N-representability conditions along a potential curve: starting from 8 electrons in 6 orbitals of hydrogen peroxide

We compare three geometries.
A. Hydrogen peroxide (H₂O₂, SMILES OO, with its heavy atoms numbered from the left). Bond lengths in Å: O1–O2 1.42; O2–H4 0.97.
B. Hydrogen peroxide, with its O2–H4 bond stretched from 0.97 to 1.25 Å. Bond lengths in Å: O1–O2 1.42.
C. Hydrogen peroxide, with its O2–H4 bond stretched from 0.97 to 1.95 Å. Bond lengths in Å: O1–O2 1.42.

We keep 8 electrons in 6 atom-centred combinations of RHF/cc-pVDZ orbitals, and freeze the other 10. They are 1 = sp(O2), 2 = sp(O1→O2), 3 = sp(O2→O1), 4 = sp(O2→H4), 5 = s(H4), 6 = p(O2). At C, 1 = s(O2), 4 = p(O2→H4) and 6 = pz(O2).

H = Σ h_pq E_pq + ½ Σ (pq|rs)(E_pq E_rs − δ_qr E_ps), where E_pq = a_p†a_q + b_p†b_q, and a and b annihilate up and down electrons. Our bounds are for this finite model, defined by these rounded integrals, with h_pq = h_qp, (pq|rs) = (qp|rs) = (rs|pq) and all others zero. Repulsion integrals under 15 were replaced by their mean field. All energies are in millihartree. H leaves out the nuclear repulsion and the frozen electrons' energy, which change with the geometry, so only the gaps can be compared between geometries. Each integral is given at A/B/C.
h11 = −5335/−5386/−5368, h22 = −3481/−3458/−3415, h33 = −5403/−5310/−5186, h44 = −5678/−5356/−4873, h55 = −3314/−3005/−2324, h66 = −5112/−5004/−4898, h12 = −123/−141/−208, h13 = −213/−277/−311, h14 = −269/−271/−113, h15 = −233/−185/−46, h23 = −364/−364/−335, h24 = −92/−71/−26, h25 = −52/−47/−20, h34 = −110/−88/−29, h35 = −126/−11/−1, h45 = −412/−142/52
(11|11) = 906/892/855, (11|22) = 370/368/366, (11|33) = 752/755/757, (11|44) = 712/726/745, (11|55) = 382/340/262, (11|66) = 736/750/768, (22|22) = 941/940/941, (22|33) = 496/496/497, (22|44) = 398/398/394, (22|55) = 288/263/214, (22|66) = 394/395/396, (33|33) = 944/946/952, (33|44) = 825/798/756, (33|55) = 427/369/264, (33|66) = 758/761/769, (44|44) = 1078/961/798, (44|55) = 556/459/299, (44|66) = 793/760/718, (55|55) = 772/741/655, (55|66) = 432/372/265, (66|66) = 791/795/809
(13|13) = 91/99/106, (14|14) = 46/81/133, (15|15) = 15/0/0, (16|16) = 107/126/145, (34|34) = 81/69/56, (36|36) = 55/55/57, (45|45) = 21/0/0, (46|46) = 83/63/43
(11|12) = 21/24/26, (11|13) = 0/−24/−48, (11|14) = −16/−38/−29, (11|15) = 49/30/0, (11|23) = 0/0/−15, (11|34) = −55/−48/−19, (11|35) = 22/0/0, (11|45) = −29/−31/−26, (22|12) = −34/−37/−41, (22|13) = 57/65/71, (22|25) = −15/0/0, (22|34) = 38/28/0, (22|35) = 18/0/0, (33|13) = 69/78/86, (33|15) = 26/18/0, (33|34) = 40/31/0, (33|35) = 23/0/0, (33|45) = −19/−26/−26, (44|12) = 0/0/15, (44|13) = −23/0/22, (44|14) = 58/81/43, (44|34) = 21/29/17, (44|45) = 0/0/−21, (55|13) = −21/−15/0, (55|14) = 27/48/41, (55|15) = −55/−32/0, (55|45) = 45/25/0, (66|12) = 0/0/15, (66|13) = 20/24/28, (66|14) = 28/27/0, (66|15) = 20/15/0, (66|35) = 15/0/0, (66|45) = 0/−19/−22
(13|14) = −41/−40/−17, (13|23) = 0/15/17, (13|34) = 26/21/0, (14|34) = −15/0/33, (16|36) = 30/34/39, (16|46) = 52/42/17, (36|46) = 22/16/0

We want one set of conditions that bounds the energy E of the lowest singlet well at all three geometries. Which are needed where? The variational 2-RDM (two-electron reduced density matrix) lower bound, or bootstrap, is a semidefinite program. Its unknowns are the one- and two-body moments (expectation values), and it minimizes ⟨H⟩ under conditions that the true state meets. The moments that it finds, the minimizer, need not be those of any state. They can be taken real, and averaged over spin rotations and the changes of orbitals' signs that leave H unchanged. We start with the sum rules ⟨N⟩ = 8, ⟨E_pq N⟩ = 8⟨E_pq⟩ and ⟨S²⟩ = 0, and with ⟨O†O⟩ ≥ 0 for every O that removes two electrons (the P condition), adds two (Q) or moves one (G). At each step we try further conditions, going on to larger ones, up to a limit, if none gains much. We shortlist them by their results, and from that list keep the cheapest that lowers the largest gap at least two thirds as much as the best.

For orbital 1, say, α1 = a1†a1, β1 = b1†b1, α1′ = 1 − α1, n1 = E11, m1 = 2 − n1, q1 = n1 − 1, S1 is its spin, and z1 and s1 project on zero and single occupation. Numbers are computed in floating point unless they are called proved. Proved bounds are rounded outwards. Unproved energies and gains can be off by 1 in their last digit, as we round them so that they add up. Working uses the printed numbers, an expectation value given without working uses the unrounded moments, and a 0 may be a small number rounded.

The upper bounds come from trial states. Their main configurations are given as the number of electrons in each orbital, with their weights rounded down.
At A, the lowest singlet eigenvector is at −23896.394, with 211112 33.0%, 211202 26.8%, 202112 9.6%, 220202 8.5%, 220112 8.2%, 202202 6.1%.
At B, the lowest singlet eigenvector is at −23028.832, with 211112 38.9%, 211202 21.3%, 202112 11.2%, 220112 9.4%, 220202 7.1%, 202202 4.6%.
At C, the lowest singlet eigenvector is at −21887.127, with 211112 56.4%, 202112 15.6%, 220112 13.7%, 211202 6.9%, 220202 2.3%, 211022 1.4%.

Step 1. P, Q and G leave gaps of 2.359, 3.236 and 4.472.

We look at A. We show a few of the moments, rounded, in units of 10⁻⁴. We mostly pick ones that differ a lot from the trial state's, or that a test below depends on.
moment | meaning | trial state | minimizer
z6 | p(O2) empty | 8 | 11
S2·S4 | spin correlation of sp(O1→O2) and sp(O2→H4) | −134 | −209
S2·S5 | spin correlation of sp(O1→O2) and s(H4) | 114 | 188
S2·S6 | spin correlation of sp(O1→O2) and p(O2) | 0 | −2
S3·S4 | spin correlation of sp(O2→O1) and sp(O2→H4) | 120 | 197
E31² | a pair from sp(O2) to sp(O2→O1) | −191 | −226
E43² | a pair from sp(O2→O1) to sp(O2→H4) | −64 | −103
Against the trial state, the minimizer changes the terms of H that move no electrons by −3.63. Among the others, it saves most on moving a pair from sp(O2) to sp(O2→O1) (−0.32), then a pair from sp(O2→O1) to sp(O2→H4) (−0.31), then an electron from sp(O2) to sp(O2→O1) (−0.29).

To find the numbered tests, we scan thousands of simple inequalities at the minimizer, and pick a few that it breaks, favouring short ones with a large estimated gain.

(1) W = S2·S6 − S4·S6 vanishes unless p(O2) has an unpaired electron. If only orbital 2 has one too, W ≥ −¾, and if only 4 has, W ≥ −¼. If both have, W is 0 in the quartet and ±½√3 in the doublets. So, rounding down, W ≥ −⅞ s6.
⟨⅞ s6 + S2·S6 − S4·S6⟩ = ⅞(1) + (−2) − 1 ≈ −2.1, which is impossible. The trial state gives 0.

We look at B.
moment | meaning | trial state | minimizer
S2·S5 | spin correlation of sp(O1→O2) and s(H4) | 158 | 279
S3·S4 | spin correlation of sp(O2→O1) and sp(O2→H4) | 175 | 301
S4·S5 | spin correlation of sp(O2→H4) and s(H4) | −4470 | −4497
E31 | an electron from sp(O2) to sp(O2→O1) | 139 | 150
E43² | a pair from sp(O2→O1) to sp(O2→H4) | −59 | −123
Against the trial state, the minimizer changes the terms of H that move no electrons by −5.07. Among the others, it saves most on moving an electron from sp(O2) to sp(O2→O1) (−0.53), then a pair from sp(O2→O1) to sp(O2→H4) (−0.44), then a pair from sp(O2) to sp(O2→O1) (−0.40).

Erdahl's T2 condition is ⟨O†O + OO†⟩ ≥ 0 for any sum O of products of a creator followed by two annihilators. The three-body terms cancel.
(2) This tests the amplitude for moving an electron from sp(O1→O2) to s(H4) with the T2 operators u = b4†a4a5, v = b3†a2a3 and w = b3†a3a5, writing (u,v) for ⟨u†v + vu†⟩.
(u,u) = ⟨α4β4′α5 + α4′β4α5′⟩ = ⟨½ s4 + ⅔ S4·S5⟩ = ½(6017) + ⅔(−4497) = 10.5
(v,v) = ⟨α2α3β3′ + α2′α3′β3⟩ = ⟨½ s3 + ⅔ S2·S3⟩ = ½(6489) + ⅔(−4841) ≈ 17.2
(w,w) = ⟨α3β3′α5 + α3′β3α5′⟩ = ⟨½ s3 + ⅔ S3·S5⟩ = ½(6489) + ⅔(−324) = 3028.5
(u,v) = 0
(u,w) = ⟨−a3†b4†b3a4⟩ = ⟨⅔ S3·S4⟩ = ⅔(301) ≈ 201
(v,w) = ⟨−a5†a2α3 + a5†a2β3⟩ = ⟨⅙ E52 + ⅙ E52q3 + ⅓ E32E53⟩ = ⅙(−449) + ⅙(304) + ⅓(−478) = −183.5
For O = 9u − 6v − w, (O,O) = 81(10.5) + 36(17.2) + 3028.5 − 108(0) − 18(201) + 12(−183.5) ≈ −1322, which is impossible. The trial state gives 1083.

We look at C.
moment | meaning | trial state | minimizer
S2·S3 | spin correlation of sp(O1→O2) and sp(O2→O1) | −4865 | −4924
S2·S5 | spin correlation of sp(O1→O2) and s(H4) | 298 | 542
S3·S4 | spin correlation of sp(O2→O1) and p(O2→H4) | 298 | 546
S3·S5 | spin correlation of sp(O2→O1) and s(H4) | −330 | −566
E36² | a pair from pz(O2) to sp(O2→O1) | −161 | −346
Against the trial state, the minimizer changes the terms of H that move no electrons by −6.42. Among the others, it saves most on moving a pair from pz(O2) to sp(O2→O1) (−1.05), then a pair from s(O2) to sp(O2→O1) (−0.38).

(3) This tests the amplitude for moving two electrons from sp(O1→O2) and p(O2→H4) to sp(O2→O1) and s(H4) with the T2 operators u = b3†a2a3, v = b4†a3a5 and w = b5†a2a5.
(u,u) = ⟨α2α3β3′ + α2′α3′β3⟩ = ⟨½ s3 + ⅔ S2·S3⟩ = 10
(v,v) = ⟨α3β4′α5 + α3′β4α5′⟩ = ⟨¼ − ¼ q3q4 + ¼ q3q5 − ¼ q4q5 + ⅓ S3·S4 + ⅓ S3·S5 + ⅓ S4·S5⟩ = 768
(w,w) = ⟨α2α5β5′ + α2′α5′β5⟩ = ⟨½ s5 + ⅔ S2·S5⟩ = 4702
(u,v) = ⟨a5†b3†b4a2⟩ = ⟨⅙ E32E54 + ⅓ E52E34⟩ = 98
(u,w) = ⟨−a3†b5†b3a5⟩ = ⟨⅔ S3·S5⟩ = −377
(v,w) = ⟨−a3†b5†b4a2⟩ = ⟨−⅓ E32E54 − ⅙ E52E34⟩ = −1790
For O = 10u + 3v + 2w, (O,O) = 100(10) + 9(768) + 4(4702) + 60(98) + 40(−377) + 12(−1790) = −3960, which is impossible. The trial state gives 2189.

(4) This tests the spins and occupations of sp(O1→O2), sp(O2→O1) and p(O2→H4) with the T2 operators u = E43a2, v = E42a3 and w = E52a2.
(u,u) = ⟨½ + ½ q2q3 − ½ q2q4 − ½ q3q4 − 2 S3·S4⟩ = 2212
(v,v) = ⟨½ + ½ q2q3 − ½ q2q4 − ½ q3q4 − 2 S2·S4⟩ = 4409
(w,w) = ⟨½ − ½ s2 − ½ q2q5⟩ = 1797
(u,v) = ⟨−¼ − ¼ q2q3 + ¼ q2q4 + ¼ q3q4 − S2·S3 + S2·S4 + S3·S4⟩ = 3265
(u,w) = ⟨½ E52E34⟩ = −1594
(v,w) = ⟨−½ E32E54 − ½ E52E34⟩ = −1888
For O = 6u − 4v + w, (O,O) = 36(2212) + 16(4409) + 1797 − 48(3265) + 12(−1594) − 8(−1888) = −8771, which is impossible. The trial state gives 3683. Mixing in 8771/12454 ≈ 70% of the trial state would repair it, so alone it can close at most that much of the gap.

T2′ extends T2 by letting each of its two squares add its own single annihilators, on any of the same orbitals, to O. Braces limit O to some orbitals. Three sets in braces give the orbitals for each of O's three factors. Doublet or quartet limits O to that spin. We can ask that a few orbitals have a positive reduced density matrix, with only the electron numbers and spins that the other orbitals can complete. Its higher moments are new unknowns, shared with any other condition on those orbitals.
A condition's cost is its number of Lagrange multipliers: one for an equation or inequality, and r(r + 1)/2 for each spin block with r rows, which makes 2034 for P, Q and G. Its gain is the rise in the bound when we add it and solve again.
To search for good orbitals for a type of condition, we estimate the gains of many choices at one geometry, solve with up to three of the most promising, and list the best at that geometry. Other candidates may just take the orbitals of a numbered test. In all we solve with 20 conditions, and list 12.
condition | cost | gain at A | gain at B | gain at C | largest gap
(1) alone | 1 | 0.020 | 0.000 | 0.000 | 4.472
(4) alone | 1 | 0.000 | 0.000 | 0.900 | 3.572
(3) with any coefficients | 6 | 0.000 | 0.014 | 1.199 | 3.273
T2 on {4,5}†{2}{2,3} | 24 | 0.000 | 0.011 | 0.956 | 3.516
T2′ on {5,6} | 81 | 0.003 | 0.005 | 0.067 | 4.405
density matrix of {3,4,5} | 91 | 0.921 | 1.220 | 1.492 | 2.980
density matrix of {2,3,4} | 91 | 0.756 | 1.217 | 1.943 | 2.529
(1) for every choice of orbitals | 120 | 0.024 | 0.007 | 0.054 | 4.418
T2 on {3,4,5}†{2,5}{3,5} | 276 | 0.223 | 0.559 | 1.547 | 2.925
quartet T2 on {2,3,4,5} | 300 | 1.062 | 1.410 | 2.103 | 2.369
quartet T2 on {1,2,3,4}†{2,4,5}{3,4,5} | 300 | 0.993 | 1.438 | 2.351 | 2.121
T2 on {3,4}†{3,5}{2,3,4} | 308 | 0.389 | 0.623 | 1.040 | 3.432
We keep the density matrix of {2,3,4}, and the gaps become 1.603, 2.019 and 2.529.

Step 2. The largest gap is at C.
moment | meaning | trial state | minimizer
m6 | holes in pz(O2) | 9 | 38
q3q5 | excess electrons in sp(O2→O1) times excess electrons in s(H4) | 143 | 216
E21 | an electron from s(O2) to sp(O1→O2) | 37 | 91
E54 | an electron from p(O2→H4) to s(H4) | 6295 | 6336
E52E34 | electrons from sp(O1→O2) to s(H4) and from p(O2→H4) to sp(O2→O1) | −3099 | −3471

(5) This tests the amplitude for moving two electrons from sp(O1→O2) and p(O2→H4) to sp(O2→O1) and s(H4) with the T2 operators u = E25a5, v = E34a5 and w = E24a5.
(u,u) = ⟨½ − ½ s5 − ½ q2q5⟩ = 773
(v,v) = ⟨½ − ½ q3q4 − ½ q3q5 + ½ q4q5 − 2 S3·S4⟩ = 3732
(w,w) = ⟨½ − ½ q2q4 − ½ q2q5 + ½ q4q5 − 2 S2·S4⟩ = 4972
(u,v) = ⟨½ E52E34⟩ = −1736
(u,w) = ⟨½ E54n5 + ½ E24E52⟩ = −540
(v,w) = ⟨½ E32 − ½ E32q5 + E42E34⟩ = −2
For O = 9u + 4v + w, (O,O) = 81(773) + 16(3732) + 4972 + 72(−1736) + 18(−540) + 8(−2) = −7431, which is impossible. The trial state gives 2883.

T1 is like T2, but for products of three annihilators.
We solve with 16 conditions, and list 7.
condition | cost | gain at A | gain at B | gain at C | largest gap
T2 on {2,3}†{5}{4,5} | 24 | 0.000 | 0.000 | 0.142 | 2.387
quartet T2 on {3,4}†{2,4,5}{3,4,5} | 78 | 0.232 | 0.240 | 0.167 | 2.362
T2′ on {2,6} | 81 | 0.035 | 0.018 | 0.000 | 2.529
density matrix of {2,4,5} | 91 | 0.572 | 0.527 | 0.583 | 1.946
T1 on {5}{1,2,3,4}{1,2,3,4,5} | 231 | 0.115 | 0.135 | 0.244 | 2.285
quartet T2 on {1,2,3,4}†{2,4,5}{3,4,5} | 300 | 0.396 | 0.459 | 0.566 | 1.963
quartet T2 on {2,3,4,5} | 300 | 0.463 | 0.424 | 0.463 | 2.066
We keep the density matrix of {2,4,5}, and the gaps become 1.031, 1.492 and 1.946.

Step 3. The largest gap is at C.
moment | meaning | trial state | minimizer
m6 | holes in pz(O2) | 9 | 44
z6 | pz(O2) empty | 5 | 12
S5·S6 | spin correlation of s(H4) and pz(O2) | 0 | −25
E21 | an electron from s(O2) to sp(O1→O2) | 37 | 89
E36² | a pair from pz(O2) to sp(O2→O1) | −161 | −244

(6) An odd number of electrons in s(H4) leaves a net spin. With Y = q5 and T = S5 + 2 S6, Y + 2Tz is odd, so its square is at least 1, and averaging over rotations gives 3Y² + 4T² ≥ 3.
⟨Y²⟩ = ⟨1 − s5⟩ = 10000 − 8658 = 1342
⟨T²⟩ = ⟨¾ s5 + 3 s6 + 4 S5·S6⟩ = ¾(8658) + 3(20) + 4(−25) = 6453.5
⟨3Y² + 4T² − 3⟩ = 3(1342) + 4(6453.5) − 30000 = −160, which is impossible. The trial state gives 0.

(7) The spin of pz(O2) can't pair fully with p(O2→H4) and s(H4) at once. They have spin j ≤ 1, and its product with a spin ½ is at least −(j + 1)/2. So S6·(S4 + S5) ≥ −s6.
⟨s6 + S4·S6 + S5·S6⟩ = 20 + 0 + (−25) = −5, which is impossible. The trial state gives 0.

We solve with 34 conditions, and list 12. From a long list like this one we also drop some at random, but never the best of all at that geometry.
condition | cost | gain at A | gain at B | gain at C | largest gap
density matrix of {5,6} | 15 | 0.005 | 0.003 | 0.075 | 1.871
(6) for every choice of orbitals | 30 | 0.015 | 0.003 | 0.075 | 1.871
(7) for every choice of orbitals | 60 | 0.016 | 0.004 | 0.026 | 1.920
T2′ on {2,6} | 81 | 0.015 | 0.000 | 0.000 | 1.946
quartet T2 on {3,4}†{2,4,5}{1,3,4,5} | 171 | 0.075 | 0.172 | 0.254 | 1.692
T1 on {1,4,5,6} | 220 | 0.000 | 0.004 | 0.150 | 1.796
quartet T2 on {2,3,4,5} | 300 | 0.174 | 0.180 | 0.274 | 1.672
T2 on {2,3}†{1,2,5}{3,4,5} | 731 | 0.050 | 0.087 | 0.234 | 1.712
T1 on {1,2,4}{1,3,4,5}{2,3,4,5} | 796 | 0.213 | 0.291 | 0.393 | 1.553
quartet T2 on {1,2,3,5}†{1,3,4,5}{2,3,4,5} | 820 | 0.510 | 0.721 | 0.859 | 1.087
T1 on {1,2,3,4,5} | 875 | 0.253 | 0.357 | 0.481 | 1.465
density matrices of {1,2,3,5} and {2,3,4,5} | 1014 | 0.780 | 1.004 | 1.445 | 0.501
We keep the density matrices of {1,2,3,5} and {2,3,4,5}, and the gaps become 0.251, 0.488 and 0.501.

The non-parallelity error, the largest gap less the smallest, has gone from 2.113 to 0.250. For comparison, P, Q and G would leave 0.840, 1.232 and 1.620 with all of T1 at a cost of 2695, or 0.042, 0.102 and 0.100 with all of T2′ at a cost of 30201.

For the conditions that we kept, the Lagrange multipliers write H as a constant plus terms with nonnegative expectation values (a sum-of-squares certificate, too long to print). Rounding them and the trial states, checking in exact arithmetic and rounding the result outwards proves −23896.646 ≤ E(A) ≤ −23896.394, −23029.321 ≤ E(B) ≤ −23028.832 and −21887.629 ≤ E(C) ≤ −21887.127.
Evaluating the certificate in the trial state shows where the remaining gap at C is, rounded so as to add up: 0.100 in P, 0.170 in Q, 0.158 in G, 0.004 in the density matrix of {2,3,4}, 0.001 in the density matrix of {2,4,5} and 0.068 in the density matrices of {1,2,3,5} and {2,3,4,5}.